A two-dimensional donor in a disc with a magnetic field: local-energy bounds

In effective atomic units, H = ½(−i∇ + A)² − 2/r acts in the 2D continuum region r < 2, with ψ = 0 at r = 2. The vector potential A_φ = 0.25r describes a uniform field B = 0.5. States go as e^(imφ). Bound E, the lowest level with m = −1, from both sides. Levels are counted within that sector.

Bounds, including intermediate ones, are rounded outwards (lower ones down, upper ones up). Gaps and shortfalls come from the printed numbers.

Here ½(m/r + A_φ)² = 0.5/r² − 0.25 + 0.03125r². The terms −0.25 + 0.03125r² are at least −0.25. Removing the wall at r = 2 lowers every level, to the Coulomb level n = 1 + 1/2 = 3/2, so E ≥ −2²/(2·1.5²) − 0.25 ≥ −1.139. A share 0.7 of the kinetic energy holds −2/r above its level n = 3/2, −(8/9)/0.7. The other 0.3 sees the empty cavity, whose lowest level exceeds 1.835, so E ≥ 0.3·1.835 − (8/9)/0.7 − 0.25 ≥ −0.9694. The tangent 2/r ≤ (15/32)/r² + 32/15 turns the empty cavity's Bessel order 1 into 1/4. That function's first positive zero exceeds 2.78, so E ≥ 2.78²/8 − 32/15 − 0.25 ≥ −1.418.

Put r = 2x and write the radial function as r f(x). On 0 < x < 1,
  Hf = [−x f″ − 3f′ − (8 + 2x − x³)f]/(8x).
The boundary condition is f(1) = 0. If f > 0 inside, E lies between the extremes of the local energy e = Hf/f (Barta). For e to stay finite, f needs f′(0) = −(8/3)f(0) (the cusp) and f″(1) = −3f′(1).

For f = a₀ + a₁x + a₂x² + a₃x³ that means 8a₀ + 3a₁ = 0, a₀ + a₁ + a₂ + a₃ = 0 and 3a₁ + 8a₂ + 15a₃ = 0, so f = 21 − 56x + 51x² − 16x³ = (1 − x)(21 − 35x + 16x²). Then e = (−2 − 58x − 11x² − 35x³ + 16x⁴)/(168 − 280x + 128x²), which is least at x = 1 and greatest at x = 0, so −5.625 ≤ E ≤ −1/84.

Degree 4 allows:
  f = (1 − x)(21 − 35x + 25x² − 7x³) = 21 − 56x + 60x² − 32x³ + 7x⁴,
  f′ = −56 + 120x − 96x² + 28x³,
  f″ = 120 − 192x + 84x²,
  8x·Hf = −74x + 112x² − 11x³ − 48x⁴ + 46x⁵ − 32x⁶ + 7x⁷,
  e = (−74 + 38x + 27x² − 21x³ + 25x⁴ − 7x⁵)/(168 − 280x + 200x² − 56x³).
Expand both polynomials in x^j(1 − x)^(5 − j):
j | numerator | denominator | ratio
0 | −74 | 168 | −0.440
1 | −332 | 560 | −0.593
2 | −561 | 760 | −0.738
3 | −452 | 544 | −0.831
4 | −154 | 208 | −0.740
5 | −12 | 32 | −0.375
The denominators are positive, so f has no other zero and e is a weighted mean of the ratios. Rows 3 and 5 prove −0.831 ≤ E ≤ −0.375. Subdivision sharpens that to −0.726 ≤ E ≤ −0.375, with e least near x = 0.64.

Degree 8 does better:
  f = (1 − x)(1536 − 2560x + 2164x² − 1247x³ + 586x⁴ − 233x⁵ + 68x⁶ − 10x⁷) = 1536 − 4096x + 4724x² − 3411x³ + 1833x⁴ − 819x⁵ + 301x⁶ − 78x⁷ + 10x⁸,
  f′ = −4096 + 9448x − 10233x² + 7332x³ − 4095x⁴ + 1806x⁵ − 546x⁶ + 80x⁷,
  f″ = 9448 − 20466x + 21996x² − 16380x³ + 9030x⁴ − 3276x⁵ + 560x⁶,
  8x·Hf = −8096x + 21565x² − 24616x³ + 16727x⁴ − 6838x⁵ + 733x⁶ + 1055x⁷ − 743x⁸ + 281x⁹ − 78x¹⁰ + 10x¹¹,
  e = (−8096 + 13469x − 11147x² + 5580x³ − 1258x⁴ − 525x⁵ + 530x⁶ − 213x⁷ + 68x⁸ − 10x⁹)/(12288 − 20480x + 17312x² − 9976x³ + 4688x⁴ − 1864x⁵ + 544x⁶ − 80x⁷).
Expand both polynomials in x^j(1 − x)^(9 − j):
j | numerator | denominator | ratio
0 | −8096 | 12288 | −0.658854
1 | −59395 | 90112 | −0.659124
2 | −194851 | 295840 | −0.658636
3 | −375381 | 569960 | −0.658609
4 | −467697 | 709792 | −0.658921
5 | −390526 | 592544 | −0.659067
6 | −218495 | 331680 | −0.658752
7 | −79064 | 120088 | −0.658384
8 | −16819 | 25536 | −0.658639
9 | −1602 | 2432 | −0.658717
Rows 1 and 7, rounded outwards, prove −0.659125 ≤ E ≤ −0.658383. Subdivision sharpens that to −0.658922 ≤ E ≤ −0.658616, with e least near x = 0.08.

The next level in the sector is Δ ≈ 3.88 higher. Polynomials fitted to flatten e about a numerical solution's energy, checked exactly, give:
degree | lower | upper | gap/Δ | seconds
5 | −0.683 | −0.630 | 0.014 | 0.007
7 | −0.65914 | −0.65845 | 1.8e-4 | 0.01
9 | −0.6587974 | −0.6587916 | 1.5e-6 | 0.01
11 | −0.658794534 | −0.658794494 | 1.0e-8 | 0.02

At E ≈ −0.6588 the eigenfunction's series begins 1 − 2.67x + 3.08x² − 2.22x³ + 1.20x⁴ − 0.558x⁵, and f/1536 begins 1 − 2.67x + 3.08x² − 2.22x³ + 1.19x⁴ − 0.533x⁵. The printed f of degree 8 has ⟨r⟩ ≈ 0.9390, against 0.9390 for the eigenfunction (both uncertified). Its bounds are 7.9e-5 Δ apart, while its mean energy agrees with E to 1e-8 Δ. The comparison bounds fall short of the best upper bound by 0.12 Δ (free atom), 0.080 Δ (shared kinetic energy) and 0.20 Δ (inverse-square tangent).

Local-energy bounds on the same level as the outer wall moves:
outer wall's r | lower | upper
1.4 | 0.3766 | 0.3767
1.8 | −0.4546 | −0.4545
2 | −0.6588 | −0.6587
2.6 | −0.9421 | −0.9420
The level crosses zero between r = 1.4 and 1.8.